NH₃⁹⁺ as an irregular planar cluster: a two-sided bound from Temple's inequality, with the next level bounded by Sturmians

An electron moves around these fixed nuclei, with positions (x, y, z) in bohr:
  1: charge 7 at (0, 0, 0)
  2: charge 1 at (0.18, 0.1, 0)
  3: charge 1 at (−0.09, 0.18, 0)
  4: charge 1 at (−0.14, 0.04, 0)
E is the ground-state energy. In atomic units, without the constant repulsion between the nuclei, H = −∇²/2 + V, where V is the sum over the nuclei of −(charge)/(distance from the nucleus). Write Δ for ∇².
A variational calculation with many Gaussians gives E ≈ −38.677 (computed). It guides the search, but the proof does not rely on it. The task is to bound E from both sides, without a basis set. Proved bounds are rounded outwards at each step, and the window comes from the printed bounds.

Let E₁ be the next level among states that are even in z, as the lowest one is. On these states (H − E)(H − E₁) ≥ 0, as no level lies between. For a trial state with mean ⟨H⟩ < E₁ and variance σ² = ⟨H²⟩ − ⟨H⟩², that gives
  ⟨H⟩ − σ²/(E₁ − ⟨H⟩) ≤ E ≤ ⟨H⟩ (Temple's inequality).
E₁ may be replaced by a proved lower bound that is still above ⟨H⟩, but not by a variational estimate, which is too high. So first bound E₁ from below.

Let T = (k² − ∇²)/2. By the Birman–Schwinger principle, H has as many levels below −k²/2 as −kT⁻¹V has eigenvalues above k. For one nucleus of charge Z, that operator's eigenvalues are Z/n, and its eigenfunctions are the Sturmians of shell n, which are hydrogen-like orbitals that all have the exponent k. Keep the shells n ≤ N on each nucleus, and raise its other eigenvalues to Z/(N + 1). In the inner product ⟨f|T|g⟩, that gives
  −kT⁻¹V ≤ C + F,
where the number C is the sum of Z/(N + 1) over the nuclei, and F is the sum of Z(1/n − 1/(N + 1)) times the projection on each shell that is kept. F has finite rank, so its eigenvalues are those of a small matrix of the Sturmians' overlaps. These are polynomials times exponentials, such as (1 + kR) exp(−kR) for two 1s Sturmians a distance R apart. If C plus F's second largest eigenvalue on these states is at most k, then E₁ ≥ −k²/2. Here are the smallest such k, rounded up, as shells are added:
  N | size of the matrix | C | k | F's two largest eigenvalues | −k²/2, rounded down
  1 | 4 | 5.000 | 5.3 | 4.393, 0.298 | −15
One more step, not shown, raises the bound by less than 5% of its distance from the computed E, so it is not kept. At k = 5.3, the condition was verified in interval arithmetic, which proves E₁ ≥ −15.

Terms that are alike share a coefficient, and are written as sums:
  Σ is over all the nuclei
  Σ_A is over nucleus 1
  Σ_B is over nucleus 2
  Σ_C is over nucleus 3
  Σ_K is over the pair (1, 4), 0.15 apart
  Σ_L is over the pair (3, 4), 0.15 apart
  Σ_M is over the pair (1, 2), 0.21 apart
  Σ_N is over the pair (1, 3), 0.20 apart
  Σ_O is over the pair (2, 3), 0.28 apart
Inside a sum, a is the electron's distance from the first nucleus and b from the second. So |∇a| = 1 and Δa = 2/a, and c = ∇a·∇b is the cosine of the angle between the directions to the two nuclei. Also r² = x² + y² + z².

Now take ψ = P, with P a combination of Slater-like functions, so that Hψ = VP − ΔP/2. The variance is the mean square of Hψ/ψ − ⟨H⟩, the deviation of the local energy. The tables of regions show where that is large, but do not steer the search. Each round scans a fixed list of functions, with exponents and constants sized from the variational calculation, skipping any that are nearly combinations of those in use. Of the candidates that do not raise ⟨H⟩ too far, it keeps the one that gives the least σ². The others shown are sampled afterwards, favouring a low σ² or ⟨H⟩ but leaving out near-ties with the one kept. These rounds are only computed, and the last state is then treated rigorously.

Using the computed E, draw an exponent at random near 0.9√(−2E), and round it. Start with equal orbitals on all the nuclei, P = Σ(exp(−8.1a)).
Then ⟨H⟩ ≈ −33.4 and σ² ≈ 890. Temple's correction is about 890/18 ≈ 49.

Round 1. The variance comes from these regions:
  region | probability | share of σ² | mean deviation there
  within 0.05 of nucleus 1 | 2% | 14% | −80
  within 0.05 of nucleus 2 | 1% | 23% | 110
  within 0.05 of nucleus 3 | 1% | 21% | 90
  within 0.05 of nucleus 4 | 1% | 17% | 70
  in between | 86% | 25% | −2
  over 0.3 from every nucleus | 9% | under 0.5% | −2.3
Some of the candidates have these Laplacians:
  f = Σ_M(exp(−6.48a − 1.62b)), Δf = Σ_M((−12.96/a − 3.24/b + 2.6244(17 + 8c)) exp(−6.48a − 1.62b)).
  f = Σ_A(exp(−8.1a)/(0.2 + a)), Δf = Σ_A((−16.2/(a(0.2 + a)) + 65.61/(0.2 + a) − 2/(a(0.2 + a)²) + 16.2/(0.2 + a)² + 2/(0.2 + a)³) exp(−8.1a)).
  f = Σ_M(ab exp(−7.5a − 7.5b)), Δf = Σ_M((2a/b + 2b/a − 15a(2 + c) − 15b(2 + c) + 2c + 112.5ab(1 + c)) exp(−7.5a − 7.5b)).
  f = Σ_N(exp(−6.48a − 1.62b)), Δf = Σ_N((−12.96/a − 3.24/b + 2.6244(17 + 8c)) exp(−6.48a − 1.62b)).
With the coefficients that minimize σ² for each of the 90 candidates, the results include:
  function | its coefficient | ⟨H⟩ | σ²
  z² exp(−8.1√(0.03 + r²))/(0.03 + r²) | 4.4 | −33.55 | 797
  Σ_M(exp(−6.48a − 1.62b)) | 48 | −37.76 | 69.9
  Σ_A(exp(−8.1a)/(0.2 + a)) | 0.42 | −36.77 | 490
  Σ_M(ab exp(−7.5a − 7.5b)) | 110 | −33.65 | 731
  Σ_N(exp(−6.48a − 1.62b)) | 100 | −38.35 | 40.0
Keep Σ_N(exp(−6.48a − 1.62b)). Rounded, P = Σ(exp(−8.1a)) + 100 Σ_N(exp(−6.48a − 1.62b)).
Then ⟨H⟩ ≈ −38.3 and σ² ≈ 40. Temple's correction is about 40/23 ≈ 1.7.

Round 2. The variance comes from these regions:
  region | probability | share of σ² | mean deviation there
  within 0.05 of nucleus 1 | 4% | 25% | −12
  within 0.05 of nucleus 2 | under 0.5% | 3% | −16
  within 0.05 of nucleus 3 | 1% | 17% | 25
  within 0.05 of nucleus 4 | 1% | 9% | −13
  in between | 86% | 45% | 0.3
  over 0.3 from every nucleus | 8% | 1% | 1.9
Some of the candidates have these Laplacians:
  f = z² exp(−8.1√(0.1 + r²))/(0.1 + r²), Δf = (2/(0.1 + r²) − 56.7z²/((0.1 + r²)√(0.1 + r²)) − 14z²/(0.1 + r²)² + 65.61r²z²/(0.1 + r²)² + 40.5r²z²/((0.1 + r²)²√(0.1 + r²)) + 8r²z²/(0.1 + r²)³) exp(−8.1√(0.1 + r²)).
  f = Σ_K(exp(−4.05a − 8.1b)), Δf = Σ_K((−8.1/a − 16.2/b + 16.4025(5 + 4c)) exp(−4.05a − 8.1b)).
  f = Σ_N((a − b) exp(−8.1a)), Δf = Σ_N((2/a − 16.2(a − b)/a − 2/b + 16.2(c − 1) + 65.61(a − b)) exp(−8.1a)).
  f = Σ_L(exp(−6.48a − 1.62b)), Δf = Σ_L((−12.96/a − 3.24/b + 2.6244(17 + 8c)) exp(−6.48a − 1.62b)).
With the coefficients that minimize σ² for each of the 89 candidates, the results include:
  function | its coefficient | ⟨H⟩ | σ²
  z² exp(−8.1√(0.1 + r²))/(0.1 + r²) | no gain (meaning under about 1%)
  Σ_K(exp(−4.05a − 8.1b)) | 110 | −38.36 | 36.6
  Σ_N((a − b) exp(−8.1a)) | −21 | −38.59 | 12.4
  Σ_L(exp(−6.48a − 1.62b)) | −3.1 | −38.56 | 18.9
Keep Σ_N((a − b) exp(−8.1a)). Rounded, P = Σ(exp(−8.1a)) + 40 Σ_N(exp(−6.48a − 1.62b)) − 20 Σ_N((a − b) exp(−8.1a)).
Then ⟨H⟩ ≈ −38.58 and σ² ≈ 13. Temple's correction is about 13/24 ≈ 0.54.

Round 3. The variance comes from these regions:
  region | probability | share of σ² | mean deviation there
  within 0.05 of nucleus 1 | 4% | 4% | 1.1
  within 0.05 of nucleus 2 | under 0.5% | 1% | −6
  within 0.05 of nucleus 3 | 1% | 36% | 21
  within 0.05 of nucleus 4 | 1% | 14% | −11
  in between | 86% | 42% | −0.2
  over 0.3 from every nucleus | 8% | 3% | 2.0
Some of the candidates have these Laplacians:
  f = Σ_M(exp(−1.62a − 6.48b)), Δf = Σ_M((−3.24/a − 12.96/b + 2.6244(17 + 8c)) exp(−1.62a − 6.48b)).
  f = Σ_O((a − b)² exp(−4.05a − 4.05b)), Δf = Σ_O((4(a − b)/a − 8.1(a − b)²/a − 4(a − b)/b − 8.1(a − b)²/b + 4(1 − c) + 32.805(1 + c)(a − b)²) exp(−4.05a − 4.05b)).
  f = Σ_N(exp(−8.1b)/(0.2 + a)), Δf = Σ_N((−16.2/(b(0.2 + a)) + 65.61/(0.2 + a) − 2/(a(0.2 + a)²) + 16.2c/(0.2 + a)² + 2/(0.2 + a)³) exp(−8.1b)).
  f = Σ_N(exp(−4.05a − 8.1b)), Δf = Σ_N((−8.1/a − 16.2/b + 16.4025(5 + 4c)) exp(−4.05a − 8.1b)).
  f = Σ_B(a² exp(−15a)), Δf = Σ_B((6 − 90a + 225a²) exp(−15a)).
  f = Σ_N(a exp(−8.1b)), Δf = Σ_N((2/a − 16.2a/b + 65.61a − 16.2c) exp(−8.1b)).
With the coefficients that minimize σ² for each of the 88 candidates, the results include:
  function | its coefficient | ⟨H⟩ | σ²
  Σ_M(exp(−1.62a − 6.48b)) | 1.9 | −38.60 | 11.1
  Σ_O((a − b)² exp(−4.05a − 4.05b)) | −21 | −38.59 | 7.69
  Σ_N(exp(−8.1b)/(0.2 + a)) | −0.59 | −38.62 | 3.94
  Σ_N(exp(−4.05a − 8.1b)) | −3.3 | −38.60 | 4.76
  Σ_B(a² exp(−15a)) | no gain
  Σ_N(a exp(−8.1b)) | −5.0 | −38.64 | 6.71
Keep Σ_N(exp(−8.1b)/(0.2 + a)). Rounded, P = Σ(exp(−8.1a)) + 26 Σ_N(exp(−6.48a − 1.62b)) − 12 Σ_N((a − b) exp(−8.1a)) − 0.6 Σ_N(exp(−8.1b)/(0.2 + a)).
Then ⟨H⟩ ≈ −38.62 and σ² ≈ 3.9. Temple's correction is about 3.9/24 ≈ 0.16.

Round 4. The variance comes from these regions:
  region | probability | share of σ² | mean deviation there
  within 0.05 of nucleus 1 | 4% | 5% | within ±0.05
  within 0.05 of nucleus 2 | under 0.5% | 7% | 3
  within 0.05 of nucleus 3 | 1% | 2% | −1.2
  within 0.05 of nucleus 4 | 1% | 11% | −6
  in between | 86% | 62% | −0.2
  over 0.3 from every nucleus | 8% | 13% | 2.4
Some of the candidates have these Laplacians:
  f = Σ_L((a + b) exp(−4.05a − 4.05b)), Δf = Σ_L((2/a − 8.1(a + b)/a + 2/b − 8.1(a + b)/b − 16.2(1 + c) + 32.805(1 + c)(a + b)) exp(−4.05a − 4.05b)).
  f = Σ_M(a² exp(−8.1b)), Δf = Σ_M((6 − 16.2a²/b + 65.61a² − 32.4ac) exp(−8.1b)).
  f = r² exp(−8.1√(0.03 + r²)), Δf = (6 + 65.61r⁴/(0.03 + r²) + 8.1r⁴/((0.03 + r²)√(0.03 + r²)) − 56.7r²/√(0.03 + r²)) exp(−8.1√(0.03 + r²)).
  f = Σ_O(b² exp(−8.1a)), Δf = Σ_O((6 − 16.2b²/a + 65.61b² − 32.4bc) exp(−8.1a)).
With the coefficients that minimize σ² for each of the 87 candidates, the results include:
  function | its coefficient | ⟨H⟩ | σ²
  Σ_L((a + b) exp(−4.05a − 4.05b)) | −3.0 | −38.656 | 2.89
  Σ_M(a² exp(−8.1b)) | −6.6 | −38.633 | 2.73
  Σ_L(exp(−6.48a − 1.62b)) | no gain
  r² exp(−8.1√(0.03 + r²)) | −23 | −38.659 | 2.47
  Σ_O(b² exp(−8.1a)) | −3.7 | −38.622 | 3.16
Keep r² exp(−8.1√(0.03 + r²)). Rounded, P = Σ(exp(−8.1a)) + 25 Σ_N(exp(−6.48a − 1.62b)) − 11 Σ_N((a − b) exp(−8.1a)) − 0.6 Σ_N(exp(−8.1b)/(0.2 + a)) − 20r² exp(−8.1√(0.03 + r²)).
Then ⟨H⟩ ≈ −38.66 and σ² ≈ 2.5. Temple's correction is about 2.5/24 ≈ 0.10.

Round 5. The variance comes from these regions:
  region | probability | share of σ² | mean deviation there
  within 0.05 of nucleus 1 | 4% | 4% | 0.2
  within 0.05 of nucleus 2 | under 0.5% | 17% | 5
  within 0.05 of nucleus 3 | 1% | 4% | −0.7
  within 0.05 of nucleus 4 | 1% | 11% | −4
  in between | 87% | 61% | within ±0.05
  over 0.3 from every nucleus | 7% | 3% | −0.2
Some of the candidates have these Laplacians:
  f = Σ_L(ab exp(−7.5a − 7.5b)), Δf = Σ_L((2a/b + 2b/a − 15a(2 + c) − 15b(2 + c) + 2c + 112.5ab(1 + c)) exp(−7.5a − 7.5b)).
  f = Σ_M((a − b)² exp(−4.05a − 4.05b)), Δf = Σ_M((4(a − b)/a − 8.1(a − b)²/a − 4(a − b)/b − 8.1(a − b)²/b + 4(1 − c) + 32.805(1 + c)(a − b)²) exp(−4.05a − 4.05b)).
  f = Σ_B(a² exp(−8.1a)), Δf = Σ_B((6 − 48.6a + 65.61a²) exp(−8.1a)).
  f = Σ_M(a exp(−8.1b)), Δf = Σ_M((2/a − 16.2a/b + 65.61a − 16.2c) exp(−8.1b)).
  f = Σ_K(exp(−6.48a − 1.62b)), Δf = Σ_K((−12.96/a − 3.24/b + 2.6244(17 + 8c)) exp(−6.48a − 1.62b)).
With the coefficients that minimize σ² for each of the 86 candidates, the results include:
  function | its coefficient | ⟨H⟩ | σ²
  Σ_L(ab exp(−7.5a − 7.5b)) | −60 | −38.667 | 1.85
  Σ_M((a − b)² exp(−4.05a − 4.05b)) | −13 | −38.662 | 1.38
  Σ_B(a² exp(−8.1a)) | 6.5 | −38.658 | 2.36
  Σ_M(a exp(−8.1b)) | −1.6 | −38.654 | 1.73
  Σ_K(exp(−6.48a − 1.62b)) | 4.4 | −38.660 | 1.61
Keep Σ_M((a − b)² exp(−4.05a − 4.05b)). Rounded, P = Σ(exp(−8.1a)) + 20 Σ_N(exp(−6.48a − 1.62b)) − 11 Σ_N((a − b) exp(−8.1a)) − 0.5 Σ_N(exp(−8.1b)/(0.2 + a)) − 20r² exp(−8.1√(0.03 + r²)) − 13 Σ_M((a − b)² exp(−4.05a − 4.05b)).
Then ⟨H⟩ ≈ −38.661 and σ² ≈ 1.4. Temple's correction is about 1.4/24 ≈ 0.058.

Round 6. The variance comes from these regions:
  region | probability | share of σ² | mean deviation there
  within 0.05 of nucleus 1 | 4% | 9% | within ±0.05
  within 0.05 of nucleus 2 | under 0.5% | 1% | −0.4
  within 0.05 of nucleus 3 | 1% | 2% | 0.5
  within 0.05 of nucleus 4 | 1% | 10% | −1.7
  in between | 87% | 68% | 0.1
  over 0.3 from every nucleus | 7% | 10% | −0.7
Some of the candidates have these Laplacians:
  f = Σ_K((a² − b²) exp(−15a)), Δf = Σ_K((−90a + 30b²/a + 225a² − 225b² + 60bc) exp(−15a)).
  f = y² exp(−8.1√(0.1 + r²))/(0.1 + r²), Δf = (2/(0.1 + r²) − 56.7y²/((0.1 + r²)√(0.1 + r²)) − 14y²/(0.1 + r²)² + 65.61r²y²/(0.1 + r²)² + 40.5r²y²/((0.1 + r²)²√(0.1 + r²)) + 8r²y²/(0.1 + r²)³) exp(−8.1√(0.1 + r²)).
  f = Σ_C(a² exp(−15a)), Δf = Σ_C((6 − 90a + 225a²) exp(−15a)).
  f = Σ_K((a − b) exp(−8.1a)), Δf = Σ_K((2/a − 16.2(a − b)/a − 2/b + 16.2(c − 1) + 65.61(a − b)) exp(−8.1a)).
With the coefficients that minimize σ² for each of the 85 candidates, the results include:
  function | its coefficient | ⟨H⟩ | σ²
  Σ_K((a² − b²) exp(−15a)) | 14 | −38.665 | 1.08
  y² exp(−8.1√(0.1 + r²))/(0.1 + r²) | −3.6 | −38.663 | 1.28
  Σ_M(exp(−6.48a − 1.62b)) | no gain
  Σ_C(a² exp(−15a)) | −32 | −38.669 | 1.15
  Σ_K((a − b) exp(−8.1a)) | 4.3 | −38.664 | 0.868
Keep Σ_K((a − b) exp(−8.1a)). Rounded, P = Σ(exp(−8.1a)) + 23 Σ_N(exp(−6.48a − 1.62b)) − 15.5 Σ_N((a − b) exp(−8.1a)) − 0.5 Σ_N(exp(−8.1b)/(0.2 + a)) − 20r² exp(−8.1√(0.03 + r²)) − 13 Σ_M((a − b)² exp(−4.05a − 4.05b)) + 4 Σ_K((a − b) exp(−8.1a)).
Then ⟨H⟩ ≈ −38.665 and σ² ≈ 0.88. Temple's correction is about 0.88/24 ≈ 0.037.
One more round finds a smaller σ², but it is below the search's preset floor on σ², so that state is not kept, and the search stops.

For the last state kept, integration with interval arithmetic on boxes, with separate bounds at the nuclei and far away, gives −38.6681 ≤ ⟨H⟩ ≤ −38.6620 and σ² ≤ 0.893. Temple's correction is at most 0.893/23.6 ≤ 0.0379, which proves −38.7060 ≤ E ≤ −38.6620, a window of 0.044.